Cutting a C₁₂H₁₂ hydrocarbon with one heptagon into fragments: lower bounds in the Hubbard model

The molecule is C₁₂H₁₂, with the SMILES C=CC(C=C)=C1C=CC=CC=C1. Its 12 carbons, numbered in that order, have one π orbital each, and the 12 bonds are 1–2–3–4–5, 6–7–…–12, 3–6 and 6–12. The Hamiltonian is H = −t Σ hᵢⱼ + U Σ nᵢ↑nᵢ↓, where hᵢⱼ = Σσ (c†ᵢσ cⱼσ + h.c.) hops along a bond. Here t = 1 and U = 8, so energies are in units of t.

We bound E₀, the lowest energy of this finite lattice model with 12 π electrons, using interacting pieces of at most seven atoms.

Bounds are rounded outwards (lower ones down, upper ones up). Gaps and percentages come from the printed numbers.

From above, the best determinant found, which breaks spin symmetry with |n↑ − n↓| up to 0.97, gives −2.718 and a Lanczos vector of spin 0 over 853,776 determinants gives E₀ ≤ −3.870, with a hopping energy of −7.34. For a lower bound, put xᵢ = nᵢ − 1 and qᵢ = xᵢ²/2. Since Σxᵢ = 0, the on-site terms equal 8Σqᵢ, and any multiple μΣxᵢ can be subtracted. If H is cut into pieces, E₀ is at least the sum of their lowest eigenvalues, each taken over all electron numbers N and spins S (Anderson's bound).

Start with the heptagons with linking pieces. A linking piece is a bond that those rings miss, with its neighbours if that makes at most six. Each term is shared equally among those of the four pieces that contain it. Here μ = 0. Like pieces share a row.

piece | how many | N, S | energy ≥
−h₁₂ − (1/3)(h₂₃ + h₃₄ + h₃₆) + 8q₁ + (8/3)(q₂ + q₃ + q₄) + 2q₆ | 2 | 5, 1/2 | −0.9593
−(1/3)(h₂₃ + h₃₄ + h₃₆) − (1/2)(h₆₇ + h₆,₁₂) + (8/3)(q₂ + q₃ + q₄) + 2q₆ + 4(q₇ + q₁₂) | 1 | 6, 0 | −0.7505
−(1/2)(h₆₇ + h₆,₁₂) − (h₇₈ + h₈₉ + h₉,₁₀ + h₁₀,₁₁ + h₁₁,₁₂) + 2q₆ + 4(q₇ + q₁₂) + 8(q₈ + q₉ + q₁₀ + q₁₁) | 1 | 7, 1/2 | −2.2288

So E₀ ≥ −2×0.9593 − 0.7505 − 2.2288 = −4.8979. The pieces' ground states disagree: ⟨h₂₃⟩ is 0.27 in {1, 2, 3, 4, 6} but 0.66 in {2, 3, 4, 6, 7, 12} (the symmetry-averaged trial state has 0.46), and ⟨q₆⟩ is 0.027 in {1, 2, 3, 4, 6} but 0.069 in {2, 3, 4, 6, 7, 12} (the trial state has 0.045). Moving a little of a term to the piece where it contributes the higher energy raises the sum.

The next table tunes the shares, then adds a free-electron piece that spans the whole graph (its minimum is −Σ|one-electron levels|), and then lets overlapping pieces trade terms Sᵢ·Sⱼ, xᵢxⱼ and longer hops that cancel in the sum. Each entry has its own tuned μ. A piece that lies inside a larger one is dropped.

pieces | how many | atoms in each | equal | tuned | free piece | trades | gap/hopping energy | seconds
bonds | 12 | 2 | −10.171 | −9.942 | −9.402 | −9.402 | 75% | 1.5
stars (an atom and its neighbours) | 10 | 3–4 | −5.901 | −4.766 | −4.766 | −4.705 | 11% | 2.7
connected triples | 14 | 3 | −6.355 | −5.196 | −5.196 | −5.157 | 18% | 3.6
heptagons with linking pieces | 4 | 5–7 | −4.898 | −4.080 | −4.080 | −4.012 | 1.9% | 120
connected sets of four | 19 | 4 | −6.224 | −4.546 | −4.546 | −4.427 | 7.6% | 13
bonds with all their neighbours | 10 | 4–6 | −5.790 | −4.402 | −4.402 | −4.323 | 6.2% | 21

For the heptagons with linking pieces, the three steps remove 80%, 0% and 7% of the equal shares' gap.

Here is a whole certificate on the heptagons with linking pieces, with the shares from the column “tuned” rounded. Here μ = 0.05. Copies are images under the symmetries of H. A piece's slack is its mean in the symmetry-averaged trial state less its bound.

piece | copies | N, S | energy ≥ | slack
−h₁₂ − 0.75h₂₃ − 0.1h₃₄ − 0.15h₃₆ + 8q₁ + 7.95q₂ + 2.2q₃ + 0.2q₆ − 0.05(x₁ + x₂) | 2 | 5, 1/2 | −0.743 | 0.036
−0.15(h₂₃ + h₃₄) − 0.7h₃₆ − 0.4(h₆₇ + h₆,₁₂) + 0.05(q₂ + q₄) + 3.6q₃ + 7.75q₆ + 0.35(q₇ + q₁₂) − 0.05(x₃ + x₆) | 1 | 6, 0 | −0.540 | 0.122
−0.6(h₆₇ + h₆,₁₂) − (h₇₈ + h₈₉ + h₉,₁₀ + h₁₀,₁₁ + h₁₁,₁₂) − 0.15q₆ + 7.65(q₇ + q₁₂) + 8(q₈ + q₉ + q₁₀ + q₁₁) − 0.05(x₇ + x₈ + x₉ + x₁₀ + x₁₁ + x₁₂) | 1 | 7, 1/2 | −2.065 | 0.026

So E₀ ≥ −2×0.743 − 0.540 − 2.065 = −4.091. The slacks of all copies add up to 0.220, which is this certificate's gap up to rounding, and 55% of that lies in the piece on {2, 3, 4, 6, 7, 12}. The best entry in the table of all the cuts gives −4.012 ≤ E₀ ≤ −3.870.